Which orbitals give the best lower bound from a few operators: two N–H σ bonds and one lone pair of oxamide with the three bonds at N5 each 40° out of plane

Oxamide (C₂H₄N₂O₂, SMILES NC(=O)C(N)=O, with its heavy atoms numbered from the left), with the three bonds at N5 each 40° out of plane. Bond lengths in Å: N5–H9, N5–H10 1.01. We keep 6 electrons in 5 localized RHF/6-31G orbitals, and freeze the other 40. Filled in the mean field: 1 = σ(N5–H9), 2 = σ(N5–H10), 3 = sp(N5). Empty: 4 = σ*(N5–H9), 5 = σ*(N5–H10).

Let a_p and b_p remove an up and a down electron from orbital p, and E_pq = a_p†a_q + b_p†b_q. Then H = Σ h_pq E_pq + ½ Σ (pq|rs) (E_pq E_rs − δ_qr E_ps) is defined by these rounded integrals, with h_pq = h_qp and (pq|rs) = (qp|rs) = (rs|pq). Any others are set to zero. That can drop small repulsion integrals, apart from their mean field, which we add to h. With that and the rounding, this H is only a model of the active space. Energies are in millihartree.
h11 = −3516, h22 = −3512, h33 = −3325, h44 = −2492, h55 = −2477, h12 = −187, h13 = −159, h14 = −467, h15 = −48, h23 = −173, h24 = −40, h25 = −453, h34 = −62, h35 = −75, h45 = 5
(11|11) = 724, (11|22) = 502, (11|33) = 511, (11|44) = 661, (11|55) = 469, (22|22) = 719, (22|33) = 514, (22|44) = 470, (22|55) = 659, (33|33) = 727, (33|44) = 486, (33|55) = 486, (44|44) = 657, (44|55) = 443, (55|55) = 659
(12|12) = 26, (13|13) = 39, (14|14) = 174, (15|15) = 18, (23|23) = 40, (24|24) = 17, (25|25) = 174, (34|34) = 38, (35|35) = 37, (45|45) = 15
(11|12) = 24, (11|13) = 40, (11|14) = 25, (11|15) = 26, (11|24) = 13, (11|25) = 102, (11|34) = 47, (11|35) = −2, (11|45) = 2, (22|12) = 22, (22|13) = −2, (22|14) = 102, (22|15) = 16, (22|23) = 45, (22|24) = 24, (22|25) = 18, (22|34) = −4, (22|35) = 46, (22|45) = 2, (33|12) = −14, (33|13) = 20, (33|14) = 145, (33|15) = −13, (33|23) = 22, (33|24) = −13, (33|25) = 142, (33|34) = −5, (33|35) = 2, (33|45) = −18, (44|12) = 17, (44|13) = 23, (44|14) = −14, (44|15) = 19, (44|23) = 3, (44|24) = 9, (44|25) = 95, (44|34) = 38, (44|35) = 2, (44|45) = −2, (55|12) = 15, (55|13) = 2, (55|14) = 95, (55|15) = 13, (55|23) = 29, (55|24) = 17, (55|25) = −23, (55|35) = 38
(12|13) = 2, (12|14) = −6, (12|15) = 19, (12|23) = 3, (12|24) = 18, (12|25) = −4, (12|34) = 7, (12|35) = 7, (12|45) = 16, (13|14) = 17, (13|15) = 2, (13|23) = −8, (13|24) = 4, (13|25) = 10, (13|34) = 34, (13|35) = −11, (13|45) = 3, (14|15) = −4, (14|23) = 10, (14|24) = −2, (14|25) = 62, (14|34) = −5, (14|35) = 2, (14|45) = 3, (15|23) = 5, (15|24) = 15, (15|25) = −3, (15|34) = 5, (15|35) = 6, (15|45) = 14, (23|24) = 3, (23|25) = 14, (23|34) = −11, (23|35) = 35, (23|45) = 3, (24|25) = −4, (24|34) = 6, (24|35) = 5, (24|45) = 14, (25|34) = 2, (25|35) = −3, (25|45) = 3, (34|35) = −10, (34|45) = 4, (35|45) = 4

E₀ is the lowest energy of this finite-basis H for 6 electrons with total spin 0. ⟨H⟩ is linear in the moments γ_pq = ⟨E_pq⟩ and Γ(pq|rs) = ⟨E_pq E_rs⟩ − δ_qr γ_ps, the spin-free one- and two-electron reduced density matrices (RDMs). As H is real, we can take the state to be real, with γ_pq = γ_qp and Γ(pq|rs) = Γ(rs|pq) = Γ(qp|sr). Minimizing ⟨H⟩ over all values of the moments that meet a chosen set of necessary conditions is a semidefinite program, and gives a lower bound (the variational 2-RDM method, or bootstrap).

Our operators are the excitations E_pq, the triplet excitations M_pq = √6 b_p†a_q, the singlet pairs S_pq = b_q a_p + b_p a_q, the triplet pairs T_pq = √6 a_q a_p, the hole pairs S† and T†, and c_p = √2 a_p and c†. The square roots only clear fractions. Averaging a state over all directions of its spin leaves γ and Γ unchanged, so we always do so, for trial states too. Then γ and Γ determine the averages of our operators' products. Normal ordering gives
⟨S_pq†S_rs⟩ = Γ(pr|qs) + Γ(ps|qr)
⟨T_pq†T_rs⟩ = Γ(pr|qs) − Γ(ps|qr)
For holes, add 2δ_pq w_rs + 2δ_rs w_pq − δ_ps w_rq − δ_rq w_ps to each Γ(pq|rs), where w = δ − γ.

The N-representability conditions that we impose are:
- Sum rules, two for the number of electrons and one for the total spin: Σ γ_pp = 6, Σ_r Γ(pq|rr) = 5γ_pq and Σ_r Γ(pr|rq) = −γ_pq.
- Box bounds: 0 ≤ γ_pp ≤ 2, 0 ≤ Γ(pp|qq) ≤ 4, and any other γ is within ±1 and Γ within ±2.
- ⟨A†A⟩ ≥ 0 for each single operator A above.
- The square O†O has ⟨O†O⟩ ≥ 0 for every real combination O of the operators in a chosen basis, so that their moment matrix ⟨A†B⟩ is positive semidefinite. It has a block for each type of operator, and the constant 1 counts as type E. Complete blocks give the P (S, T), Q (S†, T†) and G (E, M) conditions.

This H is small enough to diagonalize, so we do that first. To make a trial state, we take the main kets of the exact lowest state, and optimize and round their amplitudes. This trial state, which we don't normalize, gives an upper bound. In its kets, pq creates the singlet pair a_p†b_q† + a_q†b_p†, and pp creates a_p†b_p†.
ψ = 500|11 22 33⟩ − 48|11 33 55⟩ − 48|22 33 44⟩ − 10|11 22 44⟩ − 9|11 22 55⟩ − 8|14 25 33⟩ + 6|12 33 45⟩ − 5|12 33 55⟩ + 5|33 44 55⟩ − 4|11 23 55⟩ − 4|11 33 44⟩ − 4|12 33 44⟩ − 4|13 22 44⟩ − 4|22 33 55⟩ + 3|11 22 45⟩ + 2|11 33 45⟩ − 2|15 22 34⟩ + 2|22 33 45⟩ − |11 24 35⟩
Its energy is U ≈ −12678.806, and its correlation energy, counted from its first ket, is 41. The orbitals hold 1.98, 1.98, 2.00, 0.02 and 0.02 electrons. By the gap we mean U minus the lower bound, and by a gain or loss a rise or fall of the lower bound. We also solve with complete blocks beforehand, and use that bound and E₀ to judge our progress and decide when to stop.

We start with these operators in the basis:
Complete blocks: E, M, S, T
The bound is then −12684.57.

A complete block is the same condition in any orbitals, but a few operators are not, and nor are the box bounds. We add up to 11 operators in these orbitals, and then start again in delocalized orbitals that span the same space. To set that budget, we made a first run in each set of orbitals, not shown here. Each could go past 11 operators while its gap was still large, but had to stop once it had 23 or more. They added 11 and 11 respectively. We took the smallest number, but at least 11. At each step we look for single operators or small groups that would rule out the current minimizer, and shortlist them, mainly by cheap estimates that use ψ. We try each candidate by solving again, and keep the one that raises the bound most per operator. Those that we show or work through are picked afterwards: the winner, and a sample that favours large gains and violations. Choices are made before rounding, and ties or very near ties are broken arbitrarily. Gains, losses and computed bounds follow from the rounded gaps, so a very small gain or loss shows as zero. Moments, matrix entries, weights and other diagnostics are each rounded from unrounded values, so they can disagree in the last digits, or show as zero when small. Numbers are computed in floating point unless they are called proved. Proved bounds are rounded outwards, and the windows between them come from the printed numbers, as do percentages. By the minimizer we mean the optimal moments, taken near their analytic centre if they aren't unique.

The dual solution is a certificate: it writes ⟨H⟩ as the bound plus nonnegative terms, such as weighted squares. A term's slack is its value in ψ, so the slacks add up to the gap and show where the bound, or ψ, falls short. In a tight certificate, an operator's square can therefore have a large weight only if the operator nearly annihilates ψ. A certificate's split into squares isn't unique, so squares that we quote in different places can come from different splits. If a square averages to −v at the minimizer, forcing it up to zero should raise the bound by about kv²/2, where k is its stiffness. A new operator often gains more than that, since it allows other squares too. One extra solve gives the stiffness of every square: 1/k = gᵀ(∇²Φ)⁻¹g, where g is the gradient of that average with respect to the independent moments, and Φ = −μ Σ log det is the interior-point solver's barrier, summed over the blocks and scalar inequalities, at the central path's point with μ = gap/200.

Step 1. The gap is 5.76. We try 22 candidates, and show 9.
Slack in each block or other part of the certificate, leaving out any that rounds to zero: E 2.8, M 1.9, S 1.1.
Terms with most slack, taking at most one from each block: the square of S55 + 0.96 S44 − 0.25 S45 + 0.12 S22 + … with weight 75 has 1.1; the square of E11 + 0.98 E22 + 0.77 E44 − 3.98 + … with weight 57 has 0.9.
The off-diagonal moments that lower the minimizer's energy most, relative to ψ, are Γ(14|33) = −0.019 (0.000 in ψ; coefficient 290 in ⟨H⟩, counting every term with this moment), Γ(25|33) = −0.017 (0.000 in ψ; coefficient 284 in ⟨H⟩) and Γ(14|22) = −0.019 (0.000 in ψ; coefficient 204 in ⟨H⟩).
add | lowest eigenvector of the enlarged matrix | eigenvalue −v | eigenvector's square in ψ | k | kv²/2 | gain
S11†, S33†, S44† | 0.7 S11† + 0.7 S33† + 0.1 S44† | −0.028 | 0.0036 | 2300 | 0.90 | 1.06
S11†, S33†, S44†, S55† | 0.7 S33† + 0.7 S11† + 0.1 S44† + 0.05 S55† | −0.036 | 0.0052 | 2000 | 1.3 | 1.47
S22†, S33†, S55† | 0.7 S22† + 0.7 S33† + 0.1 S55† | −0.027 | 0.0038 | 2300 | 0.84 | 1.00
S25†, S33† | 0.7 S25† + 0.7 S33† | −0.0077 | 0.0036 | 4500 | 0.13 | 0.12
S33†, S55† | S33† + 0.04 S55† | −0.0034 | 0.0044 | 6600 | 0.04 | 0.05
T14†, T15†, T24†, T25† | 0.7 T14† + 0.7 T25† + 0.1 T24† + 0.1 T15† | −0.0087 | 0.00074 | 8500 | 0.32 | 0.40
T14†, T24† | T14† + 0.2 T24† | −0.0022 | 0.0014 | 39000 | 0.09 | 0.07
T14†, T25† | 0.7 T14† + 0.7 T25† | −0.0074 | 0.00031 | 8100 | 0.22 | 0.22
T14†, T35† | 0.8 T14† + 0.6 T35† | −0.0027 | 0.0016 | 6700 | 0.02 | 0.04
We keep S11†, S33†, S44† and S55†. The new certificate has S55† in the square of S33† + 0.9 S11† + 0.12 S44† + 0.05 S55†, with weight 46, and its cross terms with S55† supply 9.0 of the coefficient 37 of Γ(35|35) in ⟨H⟩.

Step 2. The gap is 4.29. We try 22 candidates.
Terms with most slack: the square of E22 + 0.8 E55 + 0.77 E32 − 3.11 + … with weight 56 has 0.8; the square of S55 + 0.94 S44 − 0.33 S45 − 0.15 S14 + … with weight 50 has 0.43.
As a check, we then solve for each operator not yet in block S†, with these gains: S12† → 0.04; S13† → 0.09; S14† → 0.07; S15† → 0.01; S22† → 1.04; S23† → 0.04; S24† → 0.01; S25† → 0.15; S34† → 0.01; S35† → 0.05; S45† → 0.10.
The best of these is also the best of our candidates. We keep S22†, which puts a singlet pair into σ(N5–H10). To see why S22† and S55† go together, note that S22†|11 33 55⟩ = S55†|11 22 33⟩. These kets have amplitudes −48 and 500 in ψ, so they cancel in S22† + 0.096 S55†. Its square averages to 0.00040 in ψ, against 0.037 for S22† alone. The new certificate has S22† in the square of S22† + 0.57 S33† + 0.12 S55† + 0.12 S11† + …, with weight 59, and its cross terms with S22† supply 28 of the coefficient 174 of Γ(25|25) in ⟨H⟩.

Step 3. The gap is 3.25. We try 22 candidates, and show 8.
(a) The minimizer has Γ(15|35) = −0.022 (0.000 in ψ; coefficient 12 in ⟨H⟩) and Γ(12|32) = −0.0023 (−0.0002 in ψ; coefficient 6 in ⟨H⟩). For A = S13†, B = S22† and C = S55†,
⟨A†A⟩ = 2 − γ11 − γ33 + Γ(11|33) + Γ(13|31) = 0.002
⟨A†B⟩ = 2Γ(12|32) = −0.0046, ⟨B†B⟩ = 4 − 4γ22 + 2Γ(22|22) = 0.041
⟨A†C⟩ = 2Γ(15|35) = −0.044, ⟨B†C⟩ = 2Γ(25|25) = −0.397, ⟨C†C⟩ = 4 − 4γ55 + 2Γ(55|55) = 3.95
So O = A + B + 0.1C has ⟨O†O⟩ = −0.015, against 0.0001 in ψ.
Adding S13† would give the enlarged matrix the lowest eigenvalue −0.0081, whose eigenvector's square has stiffness 4500, which suggests a gain of 0.15. It gains 0.22.
(b) The minimizer has Γ(24|34) = −0.023 (0.000 in ψ; coefficient 12 in ⟨H⟩) and Γ(12|13) = −0.0020 (−0.0001 in ψ; coefficient 4 in ⟨H⟩). For A = S11†, B = S23† and C = S44†,
⟨A†A⟩ = 4 − 4γ11 + 2Γ(11|11) = 0.042
⟨A†B⟩ = 2Γ(12|13) = −0.0039, ⟨B†B⟩ = 2 − γ22 − γ33 + Γ(22|33) + Γ(23|32) = 0.002
⟨A†C⟩ = 2Γ(14|14) = −0.400, ⟨B†C⟩ = 2Γ(24|34) = −0.046, ⟨C†C⟩ = 4 − 4γ44 + 2Γ(44|44) = 3.95
So O = A + B + 0.1C has ⟨O†O⟩ = −0.014, against 0.0002 in ψ.
Adding S23† would give eigenvalue −0.0079 and stiffness 4500, so we expect 0.14. It gains 0.22.
Gains from other candidates: S14† → 0.05; T14† and T15† → 0.02; T14† and T24† → 0.07; T14† and T25† → 0.17; T15† and T25† → 0.06; T24† and T25† → 0.02.
We keep S13†, which puts a singlet pair into σ(N5–H9) and sp(N5). Since S13† puts an electron into the nearly full sp(N5), it nearly annihilates ψ, and its square averages to only 0.0003 there. The new certificate has S13† in the square of S22† + 0.86 S33† + 0.64 S11† + 0.43 S13† + 0.13 S55† + …, with weight 46, and its cross terms with S13† supply 11 of the coefficient 12 of Γ(15|35) in ⟨H⟩.

Step 4. The gap is 3.03. We try 22 candidates, and show 11.
Terms with most slack: the square of E22 + 0.9 E32 + 0.85 E55 − 2.76 + … with weight 61 has 0.5; the square of M22 − 0.97 M44 − 0.79 M11 + 0.75 M55 + … with weight 25 has 0.36; the square of S11† + 0.97 S33† + 0.89 S22† + 0.44 S13† + … with weight 39 has 0.17.
(a) The minimizer has Γ(24|34) = −0.019 (0.000 in ψ; coefficient 12 in ⟨H⟩) and Γ(14|14) = −0.199 (−0.190 in ψ; coefficient 174 in ⟨H⟩). For A = S11†, B = S23† and C = S44†,
⟨A†A⟩ = 4 − 4γ11 + 2Γ(11|11) = 0.041
⟨A†B⟩ = 2Γ(12|13) = −0.0018, ⟨B†B⟩ = 2 − γ22 − γ33 + Γ(22|33) + Γ(23|32) = 0.001
⟨A†C⟩ = 2Γ(14|14) = −0.398, ⟨B†C⟩ = 2Γ(24|34) = −0.038, ⟨C†C⟩ = 4 − 4γ44 + 2Γ(44|44) = 3.95
So O = A + B + 0.1C has ⟨O†O⟩ = −0.0093, against 0.00016 in ψ.
Adding S23† would give eigenvalue −0.0050 and stiffness 4700, so we expect 0.06. It gains 0.09.
(b) The minimizer has γ44 = 0.0248 (0.0222 in ψ) and Γ(12|45) = −0.0048 (−0.0015 in ψ; coefficient 32 in ⟨H⟩). For A = T14† and B = T25†,
⟨A†A⟩ = 6 − 3γ11 − 3γ44 + Γ(11|44) − Γ(14|41) = 0
⟨A†B⟩ = Γ(12|45) − Γ(15|42) = −0.0055, ⟨B†B⟩ = 6 − 3γ22 − 3γ55 + Γ(22|55) − Γ(25|52) = 0
So O = A + B has ⟨O†O⟩ = −0.011, against 0.0006 in ψ.
Adding T14† and T25† would give eigenvalue −0.0055 and stiffness 14000, so we expect 0.21. They gain 0.19.
Gains from other candidates: S14† → 0.05; S14† and S25† → 0.12; S45† → 0.17; T14† and T15† → 0.02; T14† and T23† → 0.00; T14† and T24† → 0.10; T14† and T34† → 0.01; T15† and T25† → 0.09; T25† and T34† → 0.01.
We keep S45†, which puts a singlet pair into σ*(N5–H9) and σ*(N5–H10). The new certificate has S45† in the square of S33† + 0.79 S11† + 0.76 S22† − 0.04 S45† + …, with weight 51, and its cross terms with S45† supply −7.6 of the coefficient −20 of Γ(34|35) in ⟨H⟩.

In tables, O combines the new operators, and perhaps some already in the basis, so that its square has a negative average at the minimizer.

Steps 5 to 7, showing only what we keep:
step | gap | add | O | ⟨O†O⟩ | in ψ | gain
5 | 2.858 | S23† | S11† + S23† + 0.1 S44† | −0.010 | 0.0002 | 0.125
6 | 2.733 | T14†, T25† | T14† + T25† | −0.011 | 0.0006 | 0.286
7 | 2.447 | T24† | T14† + 0.1 T24† | −0.0011 | 0.0012 | 0.139

With 11 operators added, the bound is −12681.114 and the gap is 2.308.

The sum-of-squares certificate for the conditions that we chose, rounded to rational numbers and verified in exact arithmetic, proves E₀ ≥ −12681.114. These are some of its main squares:
weight | operator | slack
459 | E14 + 0.17 E25 − 0.12 E44 + 0.13 + … | 0.18
444 | E25 − 0.12 E55 − 0.11 E22 + 0.1 E52 + … | 0.15
82 | M14 + 0.31 M44 + 0.27 M25 + 0.21 M11 + … | 0.05
Since E14 puts an electron into the nearly full σ(N5–H9), it nearly annihilates ψ, and its square averages to only 0.022 there.
The sum E22 + E55 counts the electrons in σ(N5–H10) and σ*(N5–H10) together, and that number fluctuates much less than its parts: its variance is 0.0024 in ψ, against 0.041 for E55 alone.

With the trial state, we have proved −12681.114 ≤ E₀ ≤ −12678.805, a window of 2.309, or 5.6% of ψ's correlation energy. Our earlier diagonalization gave E₀ ≈ −12679.046, so the lower bound is off by 2.068 and the upper by 0.241.

Now take delocalized orbitals. In terms of the first set of orbitals χ, they are:
1 = σ(N5–H9) + σ(N5–H10) + sp(N5) ≈ 0.67χ1 + 0.66χ2 + 0.34χ3
2 = σ(N5–H9) − σ(N5–H10) ≈ 0.71χ1 − 0.70χ2
3 = sp(N5) ≈ −0.23χ1 − 0.25χ2 + 0.94χ3
4 = σ*(N5–H9) + σ*(N5–H10) ≈ 0.90χ4 + 0.43χ5
5 = σ*(N5–H9) − σ*(N5–H10) ≈ 0.43χ4 − 0.90χ5
The integrals are rounded afresh, so E₀ may change a little:
h11 = −3807, h22 = −3328, h33 = −3219, h44 = −2485, h55 = −2484, h13 = −57, h14 = −479, h15 = 165, h23 = 9, h24 = −147, h25 = −389, h34 = 77, h35 = −22, h45 = −9
(11|11) = 701, (11|22) = 595, (11|33) = 526, (11|44) = 596, (11|55) = 570, (22|22) = 592, (22|33) = 517, (22|44) = 538, (22|55) = 560, (33|33) = 653, (33|44) = 471, (33|55) = 497, (44|44) = 598, (44|55) = 500, (55|55) = 604
(12|12) = 122, (13|13) = 59, (14|14) = 114, (15|15) = 62, (23|23) = 35, (24|24) = 65, (25|25) = 132, (34|34) = 37, (35|35) = 49, (45|45) = 72
(11|13) = −5, (11|14) = 117, (11|15) = −41, (11|23) = −2, (11|24) = 17, (11|25) = 40, (11|34) = 9, (11|35) = −4, (11|45) = −10, (22|14) = 68, (22|15) = −23, (22|23) = −2, (22|24) = 24, (22|25) = 61, (22|34) = −4, (22|45) = 9, (33|13) = 66, (33|14) = 95, (33|15) = −33, (33|23) = −2, (33|24) = 45, (33|25) = 123, (33|34) = −47, (33|35) = 15, (33|45) = 11, (44|12) = 58, (44|13) = −22, (44|14) = 61, (44|15) = −52, (44|23) = −12, (44|24) = −23, (44|25) = 25, (44|34) = 16, (44|35) = 23, (44|45) = 45, (55|12) = −60, (55|13) = −9, (55|14) = 51, (55|15) = 14, (55|23) = 9, (55|24) = 45, (55|25) = 18, (55|34) = −2, (55|35) = −30, (55|45) = −44
(12|14) = −6, (12|15) = −21, (12|23) = 4, (12|24) = −30, (12|25) = 12, (12|34) = 20, (12|35) = 56, (12|45) = 75, (13|14) = 28, (13|15) = −9, (13|24) = 18, (13|25) = 51, (13|34) = −6, (13|45) = 5, (14|15) = −20, (14|23) = 9, (14|24) = 44, (14|25) = 77, (14|34) = −25, (14|35) = 7, (14|45) = −21, (15|23) = 28, (15|24) = 34, (15|25) = −44, (15|34) = 6, (15|35) = −9, (15|45) = −32, (23|24) = 14, (23|25) = −5, (23|34) = 7, (23|35) = 20, (23|45) = −13, (24|25) = 26, (24|34) = −21, (24|35) = −16, (24|45) = −36, (25|34) = −37, (25|35) = 21, (25|45) = 22, (34|35) = 5, (34|45) = 11, (35|45) = 34

As before, we first diagonalize H, solve with complete blocks, and make a trial state:
ψ = 500|11 22 33⟩ − 40|11 33 55⟩ − 25|22 33 44⟩ − 21|11 33 44⟩ − 14|11 22 55⟩ − 13|22 33 55⟩ + 12|12 33 44⟩ + 12|12 33 45⟩ − 12|12 33 55⟩ − 10|11 22 44⟩ − 8|11 33 45⟩ − 7|11 23 44⟩ + 7|11 23 55⟩ − 7|13 22 44⟩ − 7|14 25 33⟩ − 6|11 23 45⟩ + 5|11 25 34⟩ + 5|22 33 45⟩ + 5|33 44 55⟩ − 4|13 22 55⟩ − 2|11 22 45⟩ + 2|13 44 55⟩ + |13 22 45⟩
Its energy is U ≈ −12682.950, and its correlation energy, counted from its first ket, is 41. The orbitals hold 1.99, 1.97, 1.99, 0.02 and 0.03 electrons.

With the same starting basis, the bound is −12688.69.

Step 1. The gap is 5.74. We try 22 candidates, and show 8.
(a) The minimizer has γ44 = 0.025 (0.020 in ψ) and γ55 = 0.030 (0.025 in ψ). For A = T14†, B = T15† and C = T25†,
⟨A†A⟩ = 6 − 3γ11 − 3γ44 + Γ(11|44) − Γ(14|41) = 0
⟨A†B⟩ = −3γ45 + Γ(11|45) − Γ(14|51) = 0.011, ⟨B†B⟩ = 6 − 3γ11 − 3γ55 + Γ(11|55) − Γ(15|51) = 0.028
⟨A†C⟩ = Γ(12|45) − Γ(15|42) = −0.006, ⟨B†C⟩ = −3γ12 + Γ(12|55) − Γ(15|52) = 0.017, ⟨C†C⟩ = 6 − 3γ22 − 3γ55 + Γ(22|55) − Γ(25|52) = 0.019
So O = A − 0.5B + 0.5C has ⟨O†O⟩ = −0.014, against 0.0029 in ψ.
Adding T14†, T15† and T25† would give eigenvalue −0.0092 and stiffness 14000, so we expect 0.59. They gain 0.51.
(b) The minimizer has Γ(33|34) = 0.017 (0.000 in ψ; coefficient −94 in ⟨H⟩). For A = S34† and B = S33†,
⟨A†A⟩ = 2 − γ33 − γ44 + Γ(33|44) + Γ(34|43) = 0.0039
⟨A†B⟩ = −2γ34 + 2Γ(33|34) = 0.0077, ⟨B†B⟩ = 4 − 4γ33 + 2Γ(33|33) = 0.0056
So O = A − 0.9B has ⟨O†O⟩ = −0.0054, against 0.0079 in ψ.
Adding S33† and S34† would give eigenvalue −0.0029 and stiffness 6600, so we expect 0.03. They gain 0.04.
(c) The minimizer has Γ(23|23) = −0.002 (0.006 in ψ; coefficient 35 in ⟨H⟩) and Γ(33|33) = 1.984 (1.992 in ψ). For A = S33†, B = S22† and C = S55†,
⟨A†A⟩ = 4 − 4γ33 + 2Γ(33|33) = 0.006
⟨A†B⟩ = 2Γ(23|23) = −0.004, ⟨B†B⟩ = 4 − 4γ22 + 2Γ(22|22) = 0.036
⟨A†C⟩ = 2Γ(35|35) = −0.19, ⟨B†C⟩ = 2Γ(25|25) = −0.37, ⟨C†C⟩ = 4 − 4γ55 + 2Γ(55|55) = 3.93
So O = A + 0.9B + 0.1C has ⟨O†O⟩ = −0.037, against 0.016 in ψ.
Adding S22†, S33† and S55† would give eigenvalue −0.023 and stiffness 1300, so we expect 0.34. They gain 0.46.
Gains from other candidates: S11†, S22†, S33† and S44† → 0.48; S11† and S44† → 0.06; S14† and S33† → 0.02; S22†, S33†, S44† and S55† → 0.97; T14† and T25† → 0.02.
We keep S22†, S33†, S44† and S55†.

Step 2. The gap is 4.77. We try 21 candidates, and show 7.
Terms with most slack: the square of E11 + 0.81 E44 + 0.33 E14 − 2.39 + … with weight 128 has 0.7; the square of S44 + 0.98 S55 + 0.27 S45 + 0.14 S22 + … with weight 58 has 0.6; the square of M54 + 0.74 M45 + 0.73 M44 − 0.62 M55 + … with weight 34 has 0.6.
(a) The minimizer has Γ(14|14) = −0.14 (−0.10 in ψ; coefficient 114 in ⟨H⟩) and Γ(12|12) = 0.004 (0.008 in ψ; coefficient 122 in ⟨H⟩). For A = S11†, B = S22†, C = S44† and D = S55†,
⟨A†A⟩ = 4 − 4γ11 + 2Γ(11|11) = 0.017
⟨A†B⟩ = 2Γ(12|12) = 0.007, ⟨B†B⟩ = 4 − 4γ22 + 2Γ(22|22) = 0.046
⟨A†C⟩ = 2Γ(14|14) = −0.28, ⟨B†C⟩ = 2Γ(24|24) = −0.19, ⟨C†C⟩ = 4 − 4γ44 + 2Γ(44|44) = 3.95
⟨A†D⟩ = 2Γ(15|15) = −0.16, ⟨B†D⟩ = 2Γ(25|25) = −0.35, ⟨C†D⟩ = 2Γ(45|45) = 0.02, ⟨D†D⟩ = 4 − 4γ55 + 2Γ(55|55) = 3.94
So O = A + 0.7B + 0.1C + 0.1D has ⟨O†O⟩ = −0.035, against 0.0031 in ψ.
Adding S11† would give eigenvalue −0.029 and stiffness 1800, so we expect 0.76. It gains 1.05.
(b) The minimizer has Γ(12|32) = −0.007 (−0.002 in ψ; coefficient 8 in ⟨H⟩) and Γ(15|35) = −0.007 (0.016 in ψ; coefficient −18 in ⟨H⟩). For A = S13†, B = S22† and C = S55†,
⟨A†A⟩ = 2 − γ11 − γ33 + Γ(11|33) + Γ(13|31) = 0.007
⟨A†B⟩ = 2Γ(12|32) = −0.0149, ⟨B†B⟩ = 4 − 4γ22 + 2Γ(22|22) = 0.046
⟨A†C⟩ = 2Γ(15|35) = −0.013, ⟨B†C⟩ = 2Γ(25|25) = −0.35, ⟨C†C⟩ = 4 − 4γ55 + 2Γ(55|55) = 3.94
So O = A + 0.8B + 0.07C has ⟨O†O⟩ = −0.0091, against 0.0043 in ψ.
Adding S13† would give eigenvalue −0.011 and stiffness 4900, so we expect 0.30. It gains 0.30.
Gains from other candidates: S12† → 0.02; S14† → 0.11; T12† and T23† → 0.00; T14†, T15† and T25† → 0.37; T14† and T24† → 0.08.
We keep S11†. Note that S11†|22 33 44⟩ = S44†|11 22 33⟩. These kets have amplitudes −25 and 500 in ψ, so they cancel in S11† + 0.05 S44†. Its square averages to 0.0036 in ψ, against 0.014 for S11† alone. The new certificate has S11† in the square of S11† + S33† + 0.7 S22† + 0.12 S44† + …, with weight 31, and its cross terms with S11† supply 88 of the coefficient 122 of Γ(12|12) in ⟨H⟩.

Step 3. The gap is 3.72. We try 16 candidates, and show 8.
(a) The minimizer has Γ(23|53) = −0.004 (0.000 in ψ; coefficient 40 in ⟨H⟩) and Γ(35|35) = −0.088 (−0.055 in ψ; coefficient 49 in ⟨H⟩). For A = S33†, B = S25†, C = S55† and D = S44†,
⟨A†A⟩ = 4 − 4γ33 + 2Γ(33|33) = 0.0122
⟨A†B⟩ = 2Γ(23|53) = −0.0083, ⟨B†B⟩ = 2 − γ22 − γ55 + Γ(22|55) + Γ(25|52) = 0.0099
⟨A†C⟩ = 2Γ(35|35) = −0.175, ⟨B†C⟩ = −2γ25 + 2Γ(25|55) = 0.027, ⟨C†C⟩ = 4 − 4γ55 + 2Γ(55|55) = 3.93
⟨A†D⟩ = 2Γ(34|34) = −0.079, ⟨B†D⟩ = 2Γ(24|54) = 0.002, ⟨C†D⟩ = 2Γ(45|45) = 0.02, ⟨D†D⟩ = 4 − 4γ44 + 2Γ(44|44) = 3.95
So O = A + 0.6B + 0.04C + 0.02D has ⟨O†O⟩ = −0.0021, against 0.0054 in ψ.
Adding S25† would give eigenvalue −0.0035 and stiffness 9000, so we expect 0.06. It gains 0.11.
(b) The minimizer has γ44 = 0.0223 (0.0197 in ψ) and γ55 = 0.0281 (0.0254 in ψ). For A = T14†, B = T25† and C = T24†,
⟨A†A⟩ = 6 − 3γ11 − 3γ44 + Γ(11|44) − Γ(14|41) = 0.0058
⟨A†B⟩ = Γ(12|45) − Γ(15|42) = −0.0064, ⟨B†B⟩ = 6 − 3γ22 − 3γ55 + Γ(22|55) − Γ(25|52) = 0.016
⟨A†C⟩ = −3γ12 + Γ(12|44) − Γ(14|42) = −0.016, ⟨B†C⟩ = −3γ45 + Γ(22|45) − Γ(24|52) = −0.015, ⟨C†C⟩ = 6 − 3γ22 − 3γ44 + Γ(22|44) − Γ(24|42) = 0.053
So O = A + 0.6B + 0.4C has ⟨O†O⟩ = −0.0076, against 0.00084 in ψ.
Adding T14†, T24† and T25† would give eigenvalue −0.0051 and stiffness 22000, so we expect 0.29. They gain 0.41.
Gains from other candidates: S13† → 0.82; S14† → 0.05; S23† → 0.13; S24† → 0.01; S34† → 0.04; T25† and T35† → 0.02.
We keep S13†. The new certificate has S13† in the square of S11† + 0.96 S33† + 0.87 S13† + 0.58 S22† + …, with weight 45.

Step 4. The gap is 2.901. We try 18 candidates, and show 7.
Slack by part: E 1.49, M 1.03, S 0.17, S† 0.17, T 0.04.
add | eigenvector | −v | in ψ | k | kv²/2 | gain
S14†, S24†, S25† | 0.6 S14† + 0.5 S33† + 0.5 S25† + 0.4 S13† + … | −0.0071 | 0.0020 | 6100 | 0.15 | 0.243
S14†, S25† | 0.6 S33† + 0.6 S14† + 0.5 S25† + 0.4 S13† + … | −0.0061 | 0.0025 | 6000 | 0.11 | 0.143
S14†, S25†, S45† | 0.6 S33† + 0.5 S14† + 0.4 S13† + 0.4 S25† + … | −0.0073 | 0.0024 | 6200 | 0.17 | 0.277
S23† | 0.7 S23† − 0.4 S11† + 0.4 S13† + 0.3 S33† + … | −0.0015 | 0.00032 | 14000 | 0.016 | 0.021
S25†, S34† | 0.6 S33† + 0.5 S25† − 0.5 S34† + 0.4 S13† + … | −0.0043 | 0.0020 | 7800 | 0.072 | 0.141
S45† | 0.6 S33† + 0.6 S13† + 0.4 S22† + 0.04 S45† + … | −0.0030 | 0.0015 | 15000 | 0.068 | 0.091
T14†, T24†, T25† | 0.8 T14† + 0.5 T25† + 0.3 T24† | −0.0058 | 0.00050 | 23000 | 0.39 | 0.442
We keep T14†, T24† and T25†.

Steps 5 and 6, showing only what we keep:
step | gap | add | O | ⟨O†O⟩ | in ψ | gain
5 | 2.459 | T15† | T14† + 0.9 T25† − 0.8 T15† | −0.0057 | 0.0012 | 0.120
6 | 2.339 | S45† | S13† − 0.9 S11† + 0.8 S33† − 0.05 S44† + 0.05 S45† | −0.0038 | 0.0017 | 0.104

With 11 operators added, the bound is −12685.185 and the gap is 2.235.

The sum-of-squares certificate for the conditions that we chose, rounded to rational numbers and verified in exact arithmetic, proves E₀ ≥ −12685.185. These are some of its main squares:
weight | operator | slack
320 | E14 + 0.48 E25 + 0.35 E24 − 0.22 E34 + … | 0.16
230 | E25 − 0.4 E15 + 0.24 E35 + 0.43 + … | 0.19
58 | M14 + 0.71 M25 + 0.42 M24 − 0.21 M31 + … | 0.08

With the trial state, we have proved −12685.185 ≤ E₀ ≤ −12682.950, a window of 2.235, or 5.5% of ψ's correlation energy. Our earlier diagonalization gave E₀ ≈ −12683.169, so the lower bound is off by 2.016 and the upper by 0.219.

Each set of orbitals has its own trial state, and complete blocks would leave them gaps of 1.660 and 1.619. So to compare them, we give how far each gap is above that:
operators added, at most | localized orbitals | delocalized orbitals
0 | 4.10 | 4.12
2 | 4.10 | 4.12
4 | 2.63 | 3.15
7 | 1.198 | 1.282
9 | 1.073 | 0.840
11 | 0.648 | 0.616